Band bottom of a body-centred tetragonal array of antidots with space group I422

A particle in the infinite continuum has H = −∇²/(4π²) + V. The cell is spanned by perpendicular vectors of lengths 1, 1 and 1.25, with the extra translation (1/2, 1/2, 1/2). With centres in fractional coordinates, V = 1.5 in cubes of side 0.18 (parallel to the axes) centred at (0.15, 1/4, 7/8), (0.15, 3/4, 1/8), (1/4, 0.15, 1/8), (1/4, 0.35, 5/8), (1/4, 0.65, 3/8), (1/4, 0.85, 7/8), (0.35, 1/4, 3/8) and (0.35, 3/4, 5/8); and V = 0 elsewhere. Bound its least energy E₀.

Bounds are rounded outwards (lower ones down, upper ones up), and each term in a sum's upper bound is rounded up. Percentage widths come from the printed numbers.

The cubes fill f = 16×0.18³/1.25 ≈ 0.0746496 of the cell. So ⟨V⟩ ≈ 0.11197, its variance is σ² ≈ 0.155423, and 0 ≤ E₀ ≤ 0.1120. Wave vectors are listed in the reciprocal basis, so exp(2πi G·r) is periodic for integers G = (h, j, l) with h + j + l even, and |G|² = h² + j² + 0.64l². The ground state is periodic, and every wave but the constant has kinetic energy t = |G|² ≥ 1.64. Temple's bound is ⟨V⟩ − σ²/(1.64 − ⟨V⟩) ≥ 0.010. Capping all those t at 1.64 lowers H to 1.64 + V minus 1.64 times the projector on the constant. So E is a lower bound if 1.64 + V − E is positive, with harmonic mean at least 1.64. At E = 0.0596 that mean is 1/(0.0746496/3.0804 + 0.9253504/1.5804) ≈ 1.64002.

The Fourier coefficients are V(G) = V f F S, where F is the product of sin x/x at x = π × side × each Cartesian component of G, and S is the mean of exp(−2πi G·r) over the centres. Let w sum |V(G)|² over a set of equivalent G, so that by Parseval the w total σ². Among the first shells, it vanishes for (1, 1, 0), (0, 0, 2), (1, 1, 2) and (2, 0, 2). Off the constant, H ≥ t, so by the Schur complement any E below 1.64 with Σ w/(t − E) ≤ ⟨V⟩ − E is a lower bound. Try E = 0.0876, with F and w calculated from unrounded values:

G | count | t | F | S | w | w/(t − 0.0876) ≤
(1, 0, 1) | 8 | 1.64 | 0.916 | 0.208 | 0.00363 | 0.00234
(2, 0, 0) | 4 | 4 | 0.800 | −0.655 | 0.01375 | 0.00352
(2, 1, 1) | 16 | 5.64 | 0.732 | −0.208 − 0.336i | 0.01682 | 0.00303
(1, 0, 3) | 8 | 6.76 | 0.682 | −0.208 | 0.00202 | 0.00031

The remaining 0.119203, or 77% of σ², has t ≥ 8 and adds at most 0.01507. The total, 0.02427, is under ⟨V⟩ − E ≥ 0.02437, so E₀ ≥ 0.0876, which beats 0.0596.

Now keep all waves below t = Λ, and write [g] for a function's matrix in them. Schur's bound subtracts ([V²] − [V]²)/(Λ − E) from [V]. Capping the kinetic energy at Λ replaces [V] by [1/(Λ + V − E)]⁻¹ − Λ + E, since a positive g is at least [1/g]⁻¹. Either way, E is a lower bound if t plus that matrix has no eigenvalue below E.

waves | Λ | Ritz (upper) | Schur | capped | width/(⟨V⟩ − E₀) | time
1 | 1.64 | 0.112 | 0.016 | 0.059 | 406% | 5 ms
15 | 4 | 0.110 | 0.072 | 0.081 | 222% | 6 ms
59 | 8 | 0.104 | 0.090 | 0.092 | 92% | 20 ms
161 | 16 | 0.0997 | 0.0963 | 0.0965 | 25% | 0.1 s
395 | 29 | 0.0991 | 0.0976 | 0.0977 | 11% | 0.8 s
1001 | 52.8 | 0.09893 | 0.09826 | 0.09827 | 5.1% | 9.9 s

So 0.09827 ≤ E₀ ≤ 0.09893. The table's percentages take ⟨V⟩ − E₀ as 0.01304. From 161 waves on, the width falls about as Λ^−1.3. The Ritz state has kinetic energy 0.012, and 5.8% of its weight in the cubes, which fill 7.5%.

Second-order perturbation theory has Σw/t ≈ 0.00221 + 0.00344 + 0.00298 + 0.00030, plus at most 0.01491. Its energy, in [0.0881, 0.1031], isn't placed on either side of E₀ by these bounds.

At other strengths:

V scaled by | ⟨V⟩ | capped, one wave | E₀ from 395 waves
−1 | −0.1120 | −0.3643 | [−0.1303, −0.1281]
0.25 | 0.0280 | 0.0230 | [0.02702, 0.02712]
1 | 0.1120 | 0.0596 | [0.0977, 0.0991]
4 | 0.4479 | 0.0973 | [0.279, 0.293]